Zero-point isotope shift between ¹³⁰Te⁷⁸Se and ¹³⁰Te⁸⁰Se

The ³Σ⁻ state of ¹³⁰Te⁷⁸Se, not rotating and with electron spin ignored, is modelled in cm⁻¹ on the whole line by

H = −0.678396 d²/dx² + V, V = 36810y² + 500y³ + 2000y⁴ − 700y⁵, y = 1 − e⁻ˣ < 1.

Here x = 1.4(r − 2.379) for a bond length r in Å, and the reduced mass 48.7045 u gives the kinetic coefficient K = 0.678396. V was fitted to B3LYP/def2-TZVPP energies from 2.17 to 2.68 Å (rms error 0.9 cm⁻¹ about its unrounded minimum) and made to keep a single well outside that range; the rounded numbers define H.

For ¹³⁰Te⁸⁰Se (reduced mass 49.4782 u) V is the same and K = 0.667788. With E(K) the lowest eigenvalue, bound Δ = E(0.678396) − E(0.667788), and the rms spread of r in ¹³⁰Te⁷⁸Se. All claims are about this model, not about experiment.

Bounds, including derived ones and any figure marked "at least", are rounded outwards (lower ones down, upper ones up). Percentages of Δ come from the printed bounds, and ⟨V⟩ is the printed upper bound less the kinetic energy.

Sturm's theorem gives V ≥ 36790(y + 2×10⁻⁵)² − 0.018, a Morse curve, so at each K used below

E(K) ≥ 1.00002√(36790K) − K/4 − 0.018.

This is 157.7971 for ¹³⁰Te⁷⁸Se and 156.5597 for ¹³⁰Te⁸⁰Se. The state exp(−px − be⁻ˣ) has kinetic energy Kp/2. For ¹³⁰Te⁷⁸Se, p = 232.51 and b = 233 give 78.8669270 and ⟨V⟩ ≈ 79.0178862, so E ≤ 157.8848132, with energy variance 0.01422. For ¹³⁰Te⁸⁰Se, p = 234.51 and b = 235 give 78.3014819 and ⟨V⟩ ≈ 78.3451703, so E ≤ 156.6466522, with energy variance 0.03292. From V ≥ 36800y² − 1, the next levels are at least 471.4 and 467.7. Temple's inequality subtracts 0.01422/313.52 and 0.03292/311.05, leaving the lower bounds 157.8847677 and 156.6465462.

Subtracting gives 1.15 ≤ Δ ≤ 1.33 with the Morse bound. But H is linear in K, so E(K) is concave, and the slope Δ/0.010608 lies between those of chords reaching a distance h further out on either side, to fictitious masses. Errors in E are then multiplied by 0.010608/h, while curvature costs more as h grows. With h = 0.03, the Morse formula gives E(0.708396) ≥ 161.245 and E(0.637788) ≥ 153.0059, so

(161.245 − 157.8848132)/0.03 ≤ Δ/0.010608 ≤ (156.6466522 − 153.0059)/0.03, or 1.188 ≤ Δ ≤ 1.288.

The table repeats this with three grades of bound on E, each also calculated at the fictitious masses. The last multiplies the trial state by a sextic in y (5 ms per mass), which gives [157.8847977, 157.8847978] and [156.6466092, 156.6466093] for the two real ones.

Δ from | Morse | Temple | Temple, 7 functions
subtraction | [1.15, 1.33] | [1.23811, 1.23827] | [1.2381884, 1.2381886]
h = 0.3 | [1.11, 1.43] | [1.12, 1.43] | [1.12, 1.43]
h = 0.1 | [1.18, 1.31] | [1.19, 1.30] | [1.19, 1.30]
h = 0.03 | [1.188, 1.288] | [1.219, 1.258] | [1.219, 1.258]
h = 0.007 | [1.09, 1.38] | [1.230, 1.247] | [1.230, 1.247]
h = 0.001 | [0.3, 2.2] | [1.232, 1.245] | [1.232, 1.244]

With the Morse bound, chords at h = 0.03 narrow the width from 15% of Δ to 8.1%. With Temple's, subtraction (0.013% of Δ) beats the best chords (1.0%, at h = 0.001). With 7 functions, subtraction (1.6×10⁻⁵% of Δ) beats the best chords (0.97%, at h = 0.001). The table's best ends give 1.2381884 ≤ Δ ≤ 1.2381886 cm⁻¹. The harmonic rule √36810·(√0.678396 − √0.667788) = 1.240374 is too high by at least 0.0021; less the Morse term 0.010608/4 it is 1.237722, too low by at least 0.00046.

The slope dE/dK is ⟨−d²/dx²⟩. Chords to K = 0.678396 ± 0.0007, with 11 functions, put it between 116.233 and 116.294, so Heisenberg's inequality gives Var x ≥ 1/(4·116.294). In the other direction, the sum rule Σₙ(Eₙ − E₀)|x₀ₙ|² = 0.678396 gives Var x ≤ 0.678396/(E₁ − E₀). From V ≥ 36800y² − 1, E₂ ≥ 784, and Lehmann's method with 10 functions proves E₁ − E₀ ≥ 314.829. Dividing by the scale 1.4 Å⁻¹, the rms spread of r in ¹³⁰Te⁷⁸Se lies in [3.3117, 3.3158] pm. A grid solution has 3.3140 pm, with 0.21% of the sum rule beyond n = 1 (both uncertified). The harmonic value 3.30930 pm is too low by at least 0.0023 pm.

Gaps and ratios use the printed bounds unless stated. Intermediate decimals and uncertified values are each rounded from full precision.